Five s and d bosons between the U(5), O(6) and SU(3) limits: the lowest L = 0 level

In the interacting boson model of a nucleus, five bosons occupy one s and five d states. With n_d the number of d bosons, d̃_m = (−1)^m d_(−m) and T_k = [d† × d̃] coupled to rank k,
H = 25 n_d − Q·Q + 2 T₄·T₄, Q = d†s + s†d̃ − 0.2 (√7/2) T₂,
in units of the quadrupole strength. Bound E, the lowest energy with angular momentum L = 0.

After allowing for any numerical error, bounds are rounded outwards (lower ones down, upper ones up), and gaps come from the printed numbers. In the pair matrices, diagonal elements are rounded down, and the others away from zero.

Q = 0.8 Q′ + 0.2 Q″ mixes generators of O(6) and SU(3), so Q·Q = 0.8 Q′·Q′ + 0.2 Q″·Q″ − 0.28 T₂·T₂. In the labels σ of O(6) and τ of O(5), Q′·Q′ = σ(σ + 4) − τ(τ + 3), while Q″·Q″ = C/2 − 3L(L + 1)/8 with the SU(3) Casimir C = λ² + μ² + λμ + 3λ + 3μ, and T₂·T₂ = [4n_d(n_d + 5) − 4τ(τ + 3) + L(L + 1)]/14. Also T₄·T₄ = 18n_d(n_d + 5)/35 − [3τ(τ + 3) + L(L + 1)]/14. So at L = 0, H = f − 0.8 σ(σ + 4) − 0.1 C, with f = (1069/35) n_d + (194/175) n_d² + (51/175) τ(τ + 3), and E is at least the sum of the parts' minima. This L allows τ = 0, 3 with n_d = τ, τ + 2, …, and f is least at n_d = 0, τ = 0. With σ ≤ 5 and C ≤ 10·13 (at λ = 10, μ = 0), E ≥ 0 − 36 − 13 ≥ −49.00. The first two parts both conserve τ, and together are tridiagonal in n_d, since σ(σ + 4) = 5·9 − P†P with P = d̃·d̃ − s². At τ = 0 the diagonal is (−20, 42.32, 22104/175) and the off-diagonal −0.8·(√200, √168), with no eigenvalue below −22.02. Next, τ = 3 has none below 72.15. So E ≥ −22.02 − 13 ≥ −35.02.

H is also a sum over 10 pairs, once one-body terms are shared among 4 partners. On the pair states (s², d²) of spin 0, (sd, d²) of spin 2 and d² of spin 4, the pair Hamiltonian, rounded so that its lowest eigenvalues can only fall, is [−2.5, −4.4722; −4.4722, 20.825], [3.6325, 0.7484; 0.7484, 15.8521] and 13.7821, with lowest eigenvalues ≥ −3.3281, 3.5868 and 13.7821. So E ≥ 10·(−3.3281) ≥ −33.29. Fixing ⟨L·L⟩ = 0 gives −30.32. That optimum is no state, since its unrounded moments give ⟨T₃·T₃⟩ ≈ −0.19.

Squares of one-body operators can't be negative, so they can be subtracted from H first, as can any multiple of L·L, which vanishes in this sector. The best choice, rounded, is O₁†·O₁ + 4.846 T₃·T₃ + 0.9968 L·L, with O₁ = −0.202 d†s + 1.586 s†d̃ + 0.109 (√7/2) T₂. The pair matrices become [−2.6021, −3.0394; −3.0394, 38.6631], [−2.8001, 0.4662; 0.4662, 6.4375] and −2.8241, with lowest eigenvalues ≥ −2.8248, −2.8236 and −2.8241. So E ≥ 10·(−2.8248) ≥ −28.25. Unrounded, the bound is −28.25. Reoptimized, it falls to −29.03 without the squares of rank 2 and −28.26 without T₃·T₃, while any other one kind can be left out to these digits.

The lowest L = 0 states of the three symmetry limits, and diagonalization (30 states), give upper bounds. The relaxations' moments are uncertified.
source | bound on E | ⟨n_d⟩ | ⟨n_d²⟩ | ⟨Q·Q⟩ | ⟨T₄·T₄⟩
U(5) vibrator | ≤ −24.99 | 0 | 0 | 25.00 | 0
O(6) γ-soft rotor | ≤ 9.45 | 1.67 | 4.33 | 45.25 | 6.51
SU(3) rotor | ≤ 57.04 | 2.96 | 10.16 | 40.55 | 11.76
diagonalization | ≤ −28.22 | 0.10 | 0.20 | 31.46 | 0.36
with squares (30 ms) | ≥ −28.25 | 0.10 | 0.21 | 31.55 | 0.37
pairs and L·L (30 ms) | ≥ −30.32 | 0.13 | 0.63 | 34.90 | 0.72
So −28.25 ≤ E ≤ −28.22. Relative to the quadrupole energy 31.46, the gaps are 66% for the separate Casimirs, 22% for the tridiagonal bound, 6.7% for pairs with ⟨L·L⟩ fixed and 0.095% with squares.

Two lower bounds and the upper bound, for even L up to 8:
L | tridiagonal | with squares | E ≤
0 | −35.02 | −28.25 | −28.22
2 | −8.32 | −20.13 | −2.83
4 | 22.46 | 0.25 | 26.65
6 | 57.14 | 33.88 | 60.00
8 | 95.62 | 79.73 | 97.10
E(2) − E(0) lies between 19.90 and 25.42, and the ratio [E(4) − E(0)]/[E(2) − E(0)] between 1.99 and 2.76, which excludes a rigid rotor's 10/3.